Free energy of the spin-½ XYZ model on the NbO net at T = 12

The infinite NbO net has sites A, B and C in each cell (x,y,z). The bonds are A–B, A–B(−1,−1,0), A–C, A–C(−1,0,−1), B–C(0,1,0), B–C(0,0,−1) and their translates, where a bare letter means cell 0. Each site has Pauli matrices X, Y, Z, and H is the sum of −XᵢXⱼ − 2 YᵢYⱼ − 3 ZᵢZⱼ over bonds. Bound f = −T ln tr e^(−H/T) per site.

Bounds are rounded outwards (lower ones down, upper ones up). Gaps and their scale Δ come from the printed numbers, and Δ is rounded up.

Cover the lattice with copies of a tile of N sites. The product of their Gibbs states gives Nf ≤ −T ln tr e^(−H_tile/T) + ⟨cut bonds⟩ (Gibbs–Bogoliubov). For a lower bound, put bonds related by H's symmetries in one class, and divide each coupling in the tile by the share of its class that the tiles keep. H is then the mean of that tiling's symmetric images, and as f is concave in H, Nf is at least the scaled tile's free energy.

The tile 1 = A, 2 = B, 3 = C has these levels.
even number of ↓: on ↑↑↑, ↑↓↓, ↓↑↓, ↓↓↑, [−6, 0, 1, 1; 0, 6, −3, −3; 1, −3, 0, 0; 1, −3, 0, 0] gives −6.404, −1.822, 0, 8.226
odd number of ↓: on ↑↑↓, ↑↓↑, ↓↑↑, ↓↓↓, [0, 0, −3, 1; 0, 0, −3, 1; −3, −3, 6, 0; 1, 1, 0, −6] gives −6.404, −1.822, 0, 8.226
With them unrounded, the trace is 2e^(0.5337) + 2e^(0.152) + 2 + 2e^(−0.686) ≈ 8.746, and the cut bonds average zero, so f ≤ −8.6743. Scaling 1–2, 1–3 by 3 makes the trace 2e^(1.60096) + 2e^(0.4556) + 2 + 2e^(−2.057) ≈ 15.3255, so f ≥ −10.9181.

These are the bounds from the most compact tiles found, with times that leave out that search.
N | bonds kept | f ≥ | f ≤ | time
3 | 2 of 6 | −10.9181 | −8.6743 | 0.02 s
6 | 6 of 12 | −10.2292 | −8.8498 | 0.02 s
9 | 10 of 18 | −10.0634 | −8.9069 | 0.2 s

Now order the sites by z, then y, then x, then letter. Give each a shield, a few earlier sites, and let h be its bonds to earlier sites. By strong subadditivity, f is at least the mean over sites of ⟨h⟩ − T[S(site and shield) − S(shield)]. Each term alone is at least −T ln λmax(R), where R is e^(−h/T) traced over the site.
A has the earlier neighbours B(−1,−1,0), C(−1,0,−1), and R has eigenvalues 2.000, 2.124, 2.268, 2.354. Its shield then grows by B(0,−1,0), C(0,0,−1), C(0,1,−1).
B has the earlier neighbours A, C(0,0,−1), and R has eigenvalues 2.000, 2.124, 2.268, 2.354. Its shield then grows by C(0,1,−1), C(1,1,−1), B(−1,0,0).
C has the earlier neighbours A, B(0,−1,0), and R has eigenvalues 2.000, 2.124, 2.268, 2.354. Its shield then grows by C(−1,0,0), C(0,−1,0), C(−1,−1,0).
So −4 ln(2.354 × 2.354 × 2.354) gives f ≥ −10.28. The Markov entropy decomposition instead minimizes that mean over density matrices that agree wherever their images under H's symmetries overlap, with shields grown to k sites. Its gap to the best tiling's f ≤ −8.9069 is given relative to Δ = 1.10, the most that the best lower bound lets f lie below −T ln 2.
k | unknown averages | f ≥ | gap/Δ | time
2 | 6 | −9.9211 | 92% | 0.2 s
3 | 57 | −9.5055 | 54% | 0.5 s
4 | 222 | −9.4287 | 47% | 2 s
5 | 1083 | −9.4120 | 46% | 12 s

These are some uncertified averages in the density matrices that attain those bounds, with a dash where none of them holds the sites.
average | k = 2 | k = 3 | k = 5
⟨XX⟩ on A, B | 0.018 | 0.031 | 0.038
⟨YY⟩ on A, B | 0.116 | 0.127 | 0.134
⟨ZZ⟩ on A, B | 0.420 | 0.311 | 0.259
⟨ZZ⟩ on A, B(0,−1,0) | 0.885 | 0.288 | 0.127
⟨ZZ⟩ on B(−1,−1,0), B(0,−1,0) | – | 0.265 | 0.148
⟨ZZ⟩ on C(−1,0,−1), B(0,−1,0) | – | 0.773 | 0.154
⟨ZZ⟩ on B(0,−1,0), C(−1,0,0) | – | 0.702 | 0.429

With translations as the only lattice symmetry, k = 4 gives −9.4869. For comparison, the high-temperature series −T ln 2 − 14T⁻¹ + 12T⁻² + (343/3)T⁻³ is no bound. It is set beside the bounds on f here.
T | k = 4 ≥ | tiles ≤ | series
48 | −33.558 | −33.429 | −33.556
24 | −17.199 | −16.946 | −17.190
12 | −9.429 | −8.906 | −9.335
6 | −6.484 | −5.213 | −5.630
3 | −6.093 | −3.830 | −1.178